Masses 1, 2 and 10 with charges 1, 1 and 2 in a 3D trap, at coupling 0.2

In the 3D continuum (ħ = 1), with no exchange symmetry imposed,
H = p₁²/2 + p₂²/4 + p₃²/20 + r₁²/2 + r₂²/2 + r₃² + 0.2/r₁₂ + 0.4/r₁₃ + 0.4/r₂₃.
Bound the lowest energy E.

Final and intermediate bounds are rounded outwards (lower ones down, upper ones up), with their coefficients rounded in the safe direction. Gaps come from the printed bounds.

1. No repulsion. Dropping the positive repulsion leaves independent oscillators, so E ≥ (3/2)(1 + √2/2 + √5/5) ≥ 3.231.

2. Tangents. By convexity in r², g/r ≥ 3g/(2d) − gr²/(2d³):
d = 1.7: 0.2/r₁₂ ≥ 0.1764 − 0.041r₁₂²/2
d = 1.4: 0.4/r₁₃ ≥ 0.4285 − 0.146r₁₃²/2
d = 1.3: 0.4/r₂₃ ≥ 0.4615 − 0.183r₂₃²/2
The potential is then at least 1.0664 + Σ Kᵢⱼrᵢ·rⱼ/2, with K = [0.813, 0.041, 0.146; 0.041, 0.776, 0.183; 0.146, 0.183, 1.671].

3. A sum of squares. For symmetric B and the mass matrix M, Σ ‖(∇ⱼ + (Br)ⱼ)ψ‖²/(2mⱼ) ≥ 0 says that the kinetic energy plus r·BM⁻¹Br/2 is at least (3/2)Σ Bᵢᵢ/mᵢ. B = [0.89, 0.03, 0.11; 0.03, 1.23, 0.18; 0.11, 0.18, 4.04] leaves
K − BM⁻¹B = [0.01924, −0.00613, 0.00096; −0.00613, 0.01541, −0.00372; 0.00096, −0.00372, 0.01054],
which is diagonally dominant, hence nonnegative. Dropping it, E ≥ 1.0664 + (3/2)(0.89 + 1.23/2 + 4.04/10) ≥ 3.929.

4. A Gaussian trial state. In exp(−r·Cr/20), ⟨pᵢ²⟩ = 0.15Cᵢᵢ, and each Cartesian component has the covariance 5C⁻¹. A component of rᵢⱼ has the variance σ² = 5(C⁻¹ᵢᵢ + C⁻¹ⱼⱼ − 2C⁻¹ᵢⱼ), and ⟨1/rᵢⱼ⟩ = √(2/π)/σ. Take C = [9, 0, 1; 0, 12, 2; 1, 2, 39], whose leading minors are 9, 108, 4164, with C⁻¹ = [464, 2, −12; 2, 350, −18; −12, −18, 108]/4164.
Kinetic energy: 0.075(9 + 12/2 + 39/10) = 1.4175
Trap: (15/2)(464 + 350 + 2·108)/4164 ≤ 1.8552
Repulsion: √(1665.6/π)·(0.2/√810 + 0.4/√596 + 0.4/√494) ≤ 0.9535
So E ≤ 1.4175 + 1.8552 + 0.9535 ≤ 4.227.

Result: 3.929 ≤ E ≤ 4.227. The gap is 29.9% of the trial energy's rise above step 1, 0.996.

Second case. With no exchange symmetry imposed,
H = p₁²/2 + p₂²/4 + p₃²/20 + r₁²/2 + r₂²/2 + r₃² + 0.5/r₁₂ + 1/r₁₃ + 1/r₂₃.

1. No repulsion. As in the last case.

2. Tangents. By convexity in r², g/r ≥ 3g/(2d) − gr²/(2d³):
d = 2: 0.5/r₁₂ ≥ 0.375 − 0.063r₁₂²/2
d = 1.6: 1/r₁₃ ≥ 0.9375 − 0.245r₁₃²/2
d = 1.5: 1/r₂₃ ≥ 1 − 0.297r₂₃²/2
The potential is then at least 2.3125 + Σ Kᵢⱼrᵢ·rⱼ/2, with K = [0.692, 0.063, 0.245; 0.063, 0.64, 0.297; 0.245, 0.297, 1.458].

3. A sum of squares. B = [0.82, 0.04, 0.2; 0.04, 1.11, 0.31; 0.2, 0.31, 3.69] leaves
K − BM⁻¹B = [0.0148, 0.0018, 0.001; 0.0018, 0.01274, 0.00256; 0.001, 0.00256, 0.00834],
which is diagonally dominant, hence nonnegative. Dropping it, E ≥ 2.3125 + (3/2)(0.82 + 1.11/2 + 3.69/10) ≥ 4.928.

4. A Gaussian trial state. Take C = [8, 1, 3; 1, 10, 4; 3, 4, 34], whose leading minors are 8, 79, 2492, with C⁻¹ = [324, −22, −26; −22, 263, −29; −26, −29, 79]/2492.
Kinetic energy: 0.075(8 + 10/2 + 34/10) = 1.23
Trap: (15/2)(324 + 263 + 2·79)/2492 ≤ 2.2422
Repulsion: √(996.8/π)·(0.5/√631 + 1/√455 + 1/√400) ≤ 2.0803
So E ≤ 1.23 + 2.2422 + 2.0803 ≤ 5.553.

Result: 4.928 ≤ E ≤ 5.553. The gap is 26.9% of the trial energy's rise above step 1, 2.322.

Third case. With no exchange symmetry imposed,
H = p₁²/2 + p₂²/4 + p₃²/20 + r₁²/2 + r₂²/2 + r₃² + 1/r₁₂ + 2/r₁₃ + 2/r₂₃.

1. No repulsion. As in the last case.

2. Tangents. By convexity in r², g/r ≥ 3g/(2d) − gr²/(2d³):
d = 2: 1/r₁₂ ≥ 0.75 − 0.125r₁₂²/2
d = 1.8: 2/r₁₃ ≥ 1.6666 − 0.343r₁₃²/2
d = 1.7: 2/r₂₃ ≥ 1.7647 − 0.408r₂₃²/2
The potential is then at least 4.1813 + Σ Kᵢⱼrᵢ·rⱼ/2, with K = [0.532, 0.125, 0.343; 0.125, 0.467, 0.408; 0.343, 0.408, 1.249].

3. A sum of squares. B = [0.71, 0.09, 0.31; 0.09, 0.92, 0.48; 0.31, 0.48, 3.21] leaves
K − BM⁻¹B = [0.01424, 0.00482, 0.00179; 0.00482, 0.01266, 0.00522; 0.00179, 0.00522, 0.00729],
which is diagonally dominant, hence nonnegative. Dropping it, E ≥ 4.1813 + (3/2)(0.71 + 0.92/2 + 3.21/10) ≥ 6.417.

4. A Gaussian trial state. Take C = [7, 1, 4; 1, 9, 6; 4, 6, 29], whose leading minors are 7, 62, 1450, with C⁻¹ = [225, −5, −30; −5, 187, −38; −30, −38, 62]/1450.
Kinetic energy: 0.075(7 + 9/2 + 29/10) = 1.08
Trap: (15/2)(225 + 187 + 2·62)/1450 ≤ 2.7725
Repulsion: √(580/π)·(1/√422 + 2/√347 + 2/√325) ≤ 3.6277
So E ≤ 1.08 + 2.7725 + 3.6277 ≤ 7.481.

Result: 6.417 ≤ E ≤ 7.481. The gap is 25.0% of the trial energy's rise above step 1, 4.25.